The transverse-field Ising model on a centred wheel with 5 spokes, at Γ = 1

With Pauli matrices on 6 sites, H = C − Γ Σ Xᵢ and C = Σ J ZᵢZⱼ over 10 bonds:
J = 2 on 1–5, 1–6, 2–3, 2–6, 4–6
J = 1 on 3–6, 5–6
J = −1 on 1–2, 3–4, 4–5
Bound the lowest energy E₀.

Bounds are rounded outwards (lower ones down, upper ones up), and the values g(b) are rounded down before they are summed. Errors come from the printed bounds.

C is least, −7, in 12 configurations, such as {1…5} down, which frustrates 1–5, 2–3. So −7 − 6×1 = −13 ≤ E₀ ≤ −7. Give each site half of its bonds' energy, of size at most ½Σ|J|. Xᵢ anticommutes with that, so E₀ ≥ −3×√(1² + 2²) − 2×√(1² + 2.5²) − √(1² + 4²) ≥ −16.217. That ignores frustration. Sharing out only 0.2C, and bounding the rest by C's minimum, E₀ ≥ −0.8×7 − 3×√(1² + 0.4²) − 2×√(1² + 0.5²) − √(1² + 0.8²) ≥ −12.348.

No off-diagonal element is positive, so E₀ ≥ min Hψ/ψ over configurations, for any ψ > 0 (Barta). Take ψ = r^(C/2) with r = 0.75. If flipping site i raises C by 2bᵢ, then Hψ/ψ = Σ g(bᵢ) with g(b) = −b/2 − 0.75ᵇ, which is at least −4.101 at b = 8, −3.178 at 6, −2.738 at 5, −2.317 at 4, −1.922 at 3, −1.563 at 2, −1.25 at 1, −1 at 0, −0.834 at −1, −0.778 at −2, −0.871 at −3, −1.161 at −4, −1.714 at −5, −2.619 at −6, −5.989 at −8. The worst configuration at each value of C:
C | configurations | down spins of the worst | Hψ/ψ
−7 | 12 | {1…5} | g(8) + g(4) + 2g(1) + 2g(0) ≥ −10.918
−5 | 8 | {1,3,4,5} | 3g(4) + g(0) + 2g(−1) ≥ −9.619
−3 | 4 | {1,2,3} | g(5) + 2g(2) + g(1) + 2g(−2) ≥ −8.67
−1 | 4 | {1,3} | g(3) + 2g(2) + g(−1) + 2g(−2) ≥ −7.438
1 | 8 | {3,5} | 2g(2) + 2g(1) + 2g(−4) ≥ −7.948
3 | 16 | {1} | g(3) + g(2) + g(0) + g(−2) + g(−4) + g(−5) ≥ −8.138
5 | 4 | {3} | g(2) + g(1) + 2g(−2) + g(−3) + g(−6) ≥ −7.859
7 | 4 | {2,3} | g(−1) + 4g(−2) + g(−5) ≥ −5.66
9 | 4 | {} | g(0) + 2g(−2) + 2g(−3) + g(−8) ≥ −10.287
So Barta's bound is E₀ ≥ −10.918.

The eigenvector certifies −10.14696 ≤ E₀ ≤ −10.14695. It has mean X ≈ 0.67, and weight ≈ 0.79 on the 12 minima of C. Optimized Barta and Rayleigh bounds, with sizes counted after symmetry, and errors from that upper end relative to the 3.14695 that it gains below −7:
  log ψ ∝ C (1 parameter): −10.896 (24%) and −10.037 (3.5%)
  a weight per bond (6 parameters): −10.416 (8.5%) and −10.114 (1.0%)
  + ZᵢZⱼ at distance 2 (9 parameters): −10.239 (2.9%) and −10.1419 (0.16%)
  + any function of each bᵢ (17 parameters): −10.1549 (0.25%) and −10.1467 (<0.01%)
Minimizing ⟨H⟩ subject only to ⟨O†O⟩ ≥ 0 needs no enumeration. It gives −11.093 (30%; 31 moments) with O spanned by 1 and single Paulis, −10.734 (19%; 61 moments) with bond ZZ too and −10.1472 (<0.01%; 278 moments, 0.1 s) with all bond strings.

The two simple lower bounds at other fields, each retuned, with wC shared out among the sites and the rest bounded by C's minimum:
Γ | w | anticommutation ≥ | r | Barta ≥ | E₀ ≤
0.25 | 0.05 | −8.34 | 0.61 | −7.85 | −7.60
3 | 0.6 | −23.05 | 0.8654 | −20.82 | −19.94
10 | 1 | −61.98 | 0.9522 | −61.03 | −60.62